Torsional levels of phenylarsine

Let φ be the C–C–As–(lone pair) dihedral angle of phenylarsine (SMILES [AsH2]c1ccccc1). In cm⁻¹, on 2π-periodic functions,

H = −F d²/dφ² + V, F = 3.83, V = 67 − 92 cos 2φ + 26 cos 4φ + cos 6φ.

V was fitted to MP2/def2-TZVP energies along a relaxed scan (rms error under 0.5 cm⁻¹ before rounding), and F to the inverse reduced moment of inertia; the rounded numbers define H. Let E₀ < E₁ < … be the levels whose states are even in φ and have period π. Bound the ground level E₀ and the spacings above it, and find what they prove about the shape of phenylarsine. All claims are about this model, not about experiment.

Bounds, including derived ones, the tabulated min U and any figure marked "at least", are rounded outwards (lower ones down, upper ones up). Percentages come from the printed numbers.

Between 0° and 90°, V peaks at 0° (2.0) and 90° (184.0). The well at 17° has V = 0.26 and V″ = 151.56, so its harmonic quantum is √(2·3.83·151.56) = 34.07 and its harmonic ground level 17.30.

For any S(φ), Barta's inequality with exp S gives E₀ ≥ min U, where U = V − 3.83(S″ + S′²). A cosine series S makes U a polynomial in cos 2φ, whose minimum is checked by Sturm's theorem.

S = 0.6 cos 2φ gives U ≈ 64.24 − 82.81 cos 2φ + 28.76 cos 4φ + 1.00 cos 6φ, with the minimum 4.97 at 23°.

S = 1.626 cos 2φ − 0.2434 cos 4φ gives a U with the minima 11.995 at 0° and 11.989 at 32°.

S = 1.785 cos 2φ − 0.3045 cos 4φ + 0.012 cos 6φ gives a U with the minima 12.211 at 14° and 12.223 at 39°.

cosines in S | best min U found | distance to the upper bound 12.480549, relative to the zero-point energy 12.2 | time
1 | 4.9 | 62% | 100 ms
2 | 11.98 | 4.1% | 100 ms
3 | 12.21 | 2.2% | 100 ms
4 | 12.404 | 0.63% | 200 ms
6 | 12.462 | 0.15% | 300 ms
8 | 12.4745 | 0.050% | 500 ms
12 | 12.4793 | 0.010% | 1.2 s

Excited levels need another argument. Keep cos mφ for even m ≤ M. Within the omitted waves H ≥ 3.83m², and only the first 3 of them couple back, so a finite matrix bounds every level from below. That floor passes E₁ only from m ≈ √(83.25/3.83) = 4.7. The upper ends are Ritz values, and the results after this table use M = 18. Rows that would repeat the one above are left out.

M | E₀ | E₁ | time
6 | [12.472, 12.508] | [83.227, 83.301] | 5 ms
8 | [12.48049, 12.48076] | [83.242, 83.286] | 6 ms
10 | [12.480546, 12.480568] | [83.24994, 83.25095] | 7 ms
12 | [12.480548, 12.480550] | [83.250089, 83.250097] | 9 ms
14 | [12.480548, 12.480549] | [83.250089, 83.250091] | 10 ms
16 | [12.480548, 12.480549] | [83.250089, 83.250090] | 10 ms

In this table Barta's bound with 4 cosines is passed at M = 6. The lowest harmonic level, 17.30, is too high by at least 4.8.

With E₁ in [83.250089, 83.250090], the spacing E₁ − E₀ is 70.769 to 70.770. The same truncation works in the other sectors, where the bounds are subtracted before rounding. Among sin mφ with even m, the lowest level is 30.388 to 30.389 above E₀. Among cos mφ with odd m, the lowest level is 0.0024030 to 0.0024031 above E₀. Among sin mφ with odd m, the lowest level is 30.359 to 30.360 above E₀. E₀ provably lies above the hump at 0°.

Gaps and ratios use the printed bounds unless stated. Intermediate decimals and uncertified values are each rounded from full precision.